Temple's inequality for the three-state quantum Potts model on a square

The bonds ⟨ij⟩ are 1–2, 1–4, 2–3, 3–4. Each site has one of three colours. A bond with equal colours has energy J, and each change of one site's colour has amplitude −h. Enclose the lowest eigenvalue E₀ for
  (a) J = −3; h = 2
  (b) J = 3; h = 1

Bounds on energies and overlaps are rounded outwards (lower ones down, upper ones up). Percentages come from the rounded numbers as printed.

(a) No off-diagonal element is positive, so by Perron–Frobenius some ground state is nonnegative and has every symmetry. Up to the site permutations (1 2 3 4) and (1 3), and renaming the colours, the amplitudes (with their weights) are ψ₁ on AAAA (3), ψ₂ on AAAB (24), ψ₃ on AABB (12), ψ₄ on AABC (24), ψ₅ on ABAB (6), ψ₆ on ABAC (12). The weight w counts the configurations that share an amplitude. H is symmetric for the squared norm Σ wψ², and ⟨H⟩ = Σ wψ(Hψ)/Σ wψ². On the amplitudes, H acts as
  (Hψ)₁ = −12ψ₁ − 16ψ₂
  (Hψ)₂ = −2ψ₁ − 8ψ₂ − 4ψ₃ − 4ψ₄ − 2ψ₅ − 2ψ₆
  (Hψ)₃ = −8ψ₂ − 6ψ₃ − 8ψ₄
  (Hψ)₄ = −4ψ₂ − 4ψ₃ − 7ψ₄ − 4ψ₆
  (Hψ)₅ = −8ψ₂ − 8ψ₆
  (Hψ)₆ = −4ψ₂ − 8ψ₄ − 4ψ₅

Delete row and column 2. What is left maps (1, 4, 4, 2, 3) to (−12, −56, −56, −24, −40), so none of its levels is below the smallest entry-by-entry ratio of the second vector to the first (Barta). By interlacing, the second level of these equations is at least β = −14. Then ⟨(H − E₀)(H − β)⟩ ≥ 0 gives E₀ ≥ ⟨H⟩ − σ²/(β − ⟨H⟩), for a state of variance σ² with ⟨H⟩ < β (Temple), while E₀ ≤ ⟨H⟩.

ψ = (4, 2, 2, 1, 1, 1) has Hψ = (−80, −40, −36, −27, −24, −20), and
  ⟨ψ|ψ⟩ = 48 + 96 + 48 + 24 + 6 + 12 = 234
  ⟨ψ|Hψ⟩ = −960 − 1920 − 864 − 648 − 144 − 240 = −4776
  ⟨Hψ|Hψ⟩ = 19200 + 38400 + 15552 + 17496 + 3456 + 4800 = 98904
So ⟨H⟩ = −4776/234 = −796/39 ≤ −20.4102 and σ² = 98904/234 − (4776/234)² ≈ 6.0881. In terms of the three sums, Temple's bound is (β⟨ψ|Hψ⟩ − ⟨Hψ|Hψ⟩)/(β⟨ψ|ψ⟩ − ⟨ψ|Hψ⟩), so E₀ ≥ [−14·(−4776) − 98904]/[−14·234 + 4776] = −21.36.

ψ = (15, 8, 8, 6, 5, 5) has Hψ = (−308, −170, −160, −126, −104, −100), and
  ⟨ψ|ψ⟩ = 675 + 1536 + 768 + 864 + 150 + 300 = 4293
  ⟨ψ|Hψ⟩ = −13860 − 32640 − 15360 − 18144 − 3120 − 6000 = −89124
  ⟨Hψ|Hψ⟩ = 284592 + 693600 + 307200 + 381024 + 64896 + 120000 = 1851312
So ⟨H⟩ = −89124/4293 ≤ −20.7603 and σ² = 1851312/4293 − (89124/4293)² ≈ 0.2493. Then E₀ ≥ [−14·(−89124) − 1851312]/[−14·4293 + 89124] ≥ −20.7972. This state's squared overlap with the ground state is at least (β − ⟨H⟩)/(β − E₀) (Eckart), and so by the lower bound at least 0.994.

Hence −20.7972 ≤ E₀ ≤ −20.7603, a gap of 0.42% of the trial energy's depth below the best unsymmetrized configuration (at −12). Numerically (uncertified) E₀ ≈ −20.7713, so the lower bound has 70% of the slack.

(b) Now
  (Hψ)₁ = 12ψ₁ − 8ψ₂
  (Hψ)₂ = −ψ₁ + 5ψ₂ − 2ψ₃ − 2ψ₄ − ψ₅ − ψ₆
  (Hψ)₃ = −4ψ₂ + 6ψ₃ − 4ψ₄
  (Hψ)₄ = −2ψ₂ − 2ψ₃ + ψ₄ − 2ψ₆
  (Hψ)₅ = −4ψ₂ − 4ψ₆
  (Hψ)₆ = −2ψ₂ − 4ψ₄ − 2ψ₅

Delete row and column 6. What is left maps (2, 3, 4, 4, 5) to (0, −8, −4, −10, −12), so β = −8/3.

ψ = (1, 1, 1, 2, 3, 3) has Hψ = (4, −8, −6, −8, −16, −16), and
  ⟨ψ|ψ⟩ = 3 + 24 + 12 + 96 + 54 + 108 = 297
  ⟨ψ|Hψ⟩ = 12 − 192 − 72 − 384 − 288 − 576 = −1500
  ⟨Hψ|Hψ⟩ = 48 + 1536 + 432 + 1536 + 1536 + 3072 = 8160
So ⟨H⟩ = −1500/297 = −500/99 ≤ −5.0505 and σ² = 8160/297 − (1500/297)² ≈ 1.9671. Then E₀ ≥ [−(8/3)·(−1500) − 8160]/[−(8/3)·297 + 1500] = −1040/177 ≥ −5.8758.

ψ = (3, 6, 5, 8, 16, 15) has Hψ = (−12, −30, −26, −44, −84, −76), and
  ⟨ψ|ψ⟩ = 27 + 864 + 300 + 1536 + 1536 + 2700 = 6963
  ⟨ψ|Hψ⟩ = −108 − 4320 − 1560 − 8448 − 8064 − 13680 = −36180
  ⟨Hψ|Hψ⟩ = 432 + 21600 + 8112 + 46464 + 42336 + 69312 = 188256
So ⟨H⟩ = −36180/6963 ≤ −5.1960 and σ² = 188256/6963 − (36180/6963)² ≈ 0.0378. Then E₀ ≥ [−(8/3)·(−36180) − 188256]/[−(8/3)·6963 + 36180] ≥ −5.2110. This state's squared overlap with the ground state is at least 0.994.

Hence −5.2110 ≤ E₀ ≤ −5.1960, a gap of 0.29% of the trial energy's depth below the best unsymmetrized configuration (at 0). Numerically E₀ ≈ −5.2001, so the lower bound has 73% of the slack.